Casimir inequalities for the spin-(½, 1, ½) Heisenberg triangular tube

Each cell n ∈ ℤ has spins aₙ, bₙ and cₙ of lengths ½, 1 and ½ (ħ = 1), and

H = Σₙ [2 (aₙ·aₙ₊₁ + bₙ·bₙ₊₁ + cₙ·cₙ₊₁) + 3 (aₙ·bₙ + bₙ·cₙ + aₙ·cₙ)].

Bound the ground-state energy per cell, e, in exact rationals by adding angular momenta.

Bounds and percentage ranges are rounded outwards (lower ends down, upper ends up), but a fraction's decimal after ≈ is rounded to the nearest. The gap and percentages come from the printed bounds.

Averaged over n, let x = ⟨aₙ·aₙ₊₁ + cₙ·cₙ₊₁⟩/2, y = ⟨bₙ·bₙ₊₁⟩, z = ⟨aₙ·bₙ + bₙ·cₙ⟩/2 and u = ⟨aₙ·cₙ⟩, so that e = 4x + 2y + 6z + 3u. A block here is two groups of spins, with one coupling inside each and one between them. The pairs in a group of total length A add up to [A(A + 1) − Σs(s + 1)]/2, and groups of lengths A ≥ B have a scalar product in [−B(A + 1), AB]. A block's lowest level, averaged over its images under the lattice's symmetries, is a linear inequality on the means, and a linear program combines these.

Single bonds give x ≥ −3/4, y ≥ −2, z ≥ −1 and u ≥ −3/4, so e ≥ −3 − 4 − 6 − 9/4 = −61/4 = −15.25.

Blocks of three spins:
- a₂·(a₁ + a₃) ≥ −½×(1 + 1), so x ≥ −1/2 (the last optimum had −3/4).
- a₁·(b₁ + a₂) ≥ −½×(3/2 + 1), so x + z ≥ −5/4 (was −7/4).
- b₂·(b₁ + b₃) ≥ −1×(2 + 1), so y ≥ −3/2 (was −2).
- With a₁ + c₁ of length 0 or 1, b₁·(a₁ + c₁) + 2 a₁·c₁ is at least 0 − 3/2 = −3/2 or −2 + 1/2 = −3/2, so z + u ≥ −3/4 (was −7/4).
Then e = x + 3(x + z) + 2y + 3(z + u) ≥ −1/2 − 15/4 − 3 − 9/4 = −19/2 = −9.5. An optimal point is x = −1/2, y = −3/2, z = −3/4, u = 0.

Blocks of four spins:
- a₂·(a₁ + b₂ + a₃) ≥ −½×(2 + 1), so 2x + z ≥ −3/2 (was −7/4).
- b₂·(b₁ + a₂ + b₃) ≥ −1×(5/2 + 1), so 2y + z ≥ −7/2 (was −15/4).
Then e = 2(2x + z) + (2y + z) + 3(z + u) ≥ −3 − 7/2 − 9/4 = −35/4 = −8.75. An optimal point is x = −1/2, y = −3/2, z = −1/2, u = −1/4. Such blocks of five or six gain nothing in x, y, z and u alone.

Bring in the uncoupled p = ⟨aₙ·bₙ₊₁ + bₙ·aₙ₊₁ + bₙ·cₙ₊₁ + cₙ·bₙ₊₁⟩/4, which must cancel in the end:
- With a₂ + b₂ + c₂ of length 0, 1 or 2, (b₁ + b₃)·(a₂ + b₂ + c₂) + 3 (a₂·b₂ + a₂·c₂ + b₂·c₂) is at least 0 − 21/4 = −21/4, −3 − 9/4 = −21/4 or −6 + 15/4 = −9/4, so 2y + 6z + 3u + 4p ≥ −21/4.
- With a₂ + b₂ of length ½ or 3/2, 3 (a₂ + b₂)·(b₁ + c₂ + b₃) + 7 a₂·b₂ is at least −21/4 − 7 = −49/4 or −63/4 + 7/2 = −49/4, so 6y + 10z + 3u + 6p ≥ −49/4.
- With a₁ + c₁ of length 0 or 1, −b₂·(a₁ + c₁) + a₁·c₁ is at least 0 − 3/4 = −3/4 or −1 + 1/4 = −3/4, so u − 2p ≥ −3/4.
Then e = (4/9)x + (16/9)(2x + z) + (1/3)(2y + 6z + 3u + 4p) + (2/9)(6y + 10z + 3u + 6p) + (4/3)(u − 2p) ≥ −2/9 − 8/3 − 7/4 − 49/18 − 1 = −301/36 ≈ −8.3611. An optimal point is x = −1/2, y = −25/18, z = −1/2, u = −7/36, p = 5/18.

Bring in the uncoupled q = ⟨bₙ·bₙ₊₂⟩, which must cancel in the end:
- With b₁ + a₂ + c₂ + b₃ of length 0, 1, 2 or 3, 3 b₂·(b₁ + a₂ + c₂ + b₃) + b₁·a₂ + b₁·c₂ + b₁·b₃ + a₂·c₂ + a₂·b₃ + c₂·b₃ is at least 0 − 11/4 = −11/4, −6 − 7/4 = −31/4, −9 + 1/4 = −35/4 or −12 + 13/4 = −35/4, so 6y + 6z + u + 4p + q ≥ −35/4.
- b₁·b₃ ≤ 1×1, so q ≤ 1.
Then e = 2(2x + z) + (1/3)(6y + 6z + u + 4p + q) + 2(z + u) + (2/3)(u − 2p) − (1/3)q ≥ −3 − 35/12 − 3/2 − 1/2 − 1/3 = −33/4 = −8.25. An optimal point is x = −1/2, y = −5/4, z = −1/2, u = −1/4, p = 1/4, q = 1.

All two-group blocks of up to six among seven consecutive spins (ordered a₁, b₁, c₁, a₂, …), with 10 unknowns, stay at −33/4. The uncoupled p and q were picked with hindsight, by trying subsets of the means in this program's certificate.

From above, take products of blocks in which two groups at full length are coupled to their least total spin. The projection theorem gives the moments, and a bond between blocks has their product. Periods of 1, 2 and 3 cells were searched.
- Single spins, repeated every two cells: point a₁, c₁, b₂ up and b₁, a₂, c₂ down. Then x = −1/4, y = −1, z = −1/2 and u = 1/4, so e ≤ −21/4 = −5.25.
- Pairs: nothing lower was found.
- Up to four spins, repeated every two cells: couple b₁ + a₂ (spin 3/2) with a₁ to total spin 1, pointing up, so that ⟨a₁·b₁⟩ = −5/6, ⟨a₁·a₂⟩ = −5/12, ⟨bᶻ₁⟩ = 5/6, ⟨aᶻ₂⟩ = 5/12 and ⟨aᶻ₁⟩ = −1/4; couple c₁ + b₂ (spin 3/2) with c₂ to total spin 1, pointing down, so that ⟨c₁·c₂⟩ = −5/12, ⟨b₂·c₂⟩ = −5/6, ⟨cᶻ₁⟩ = −5/12, ⟨bᶻ₂⟩ = −5/6 and ⟨cᶻ₂⟩ = 1/4. Then x = (−2×5/12 − 2×5/48)/4 = −25/96, y = −25/36, z = (−2×5/6 − 2×25/72)/4 = −85/144 and u = 5/48, so e ≤ −815/144 ≈ −5.6597.

Numerically, weighted clusters of 11 spins certify e ≥ −7.545 (0.9 s for the best cluster tried), and a matrix-product state of bond dimension 32 certifies e ≤ −7.267 (2 s). The gap between the rational bounds −33/4 and −815/144 is 2.59, about 36% of |e| ≈ 7.267. By the numerical bounds, the rational lower bound's own error is 27 to 38% of that gap.

The matrix-product state has x = −0.3272, y = −1.0632, z = −0.7311, u = 0.1846, p = 0.3972 and q = 0.6132 (uncertified). Its excess over −33/4, which includes its own error, is the sum of each inequality's slack times its multiplier:

inequality | slack | multiplier | product
2x + z ≥ −3/2 | 0.1145 | 2 | 0.2290
6y + 6z + u + 4p + q ≥ −35/4 | 0.3708 | 1/3 | 0.1236
z + u ≥ −3/4 | 0.2035 | 2 | 0.4070
u − 2p ≥ −3/4 | 0.1402 | 2/3 | 0.0935
q ≤ 1 | 0.3868 | 1/3 | 0.1289

These products, from the rounded means, add up to 0.9820.

With coupling J on the z and u bonds, e = 4x + 2y + 2Jz + Ju. Keep to coupled pairs. Other blocks then matter too:
- b₂·(b₁ + a₂ + c₂ + b₃) ≥ −1×(3 + 1), so y + z ≥ −2.

J | optimal x, y, z, u | e ≥
0 to 4 | −1/2, −3/2, −1/2, −1/4 | −5 − (5/4)J
4 to 8 | −1/4, −1, −1, 1/4 | −3 − (7/4)J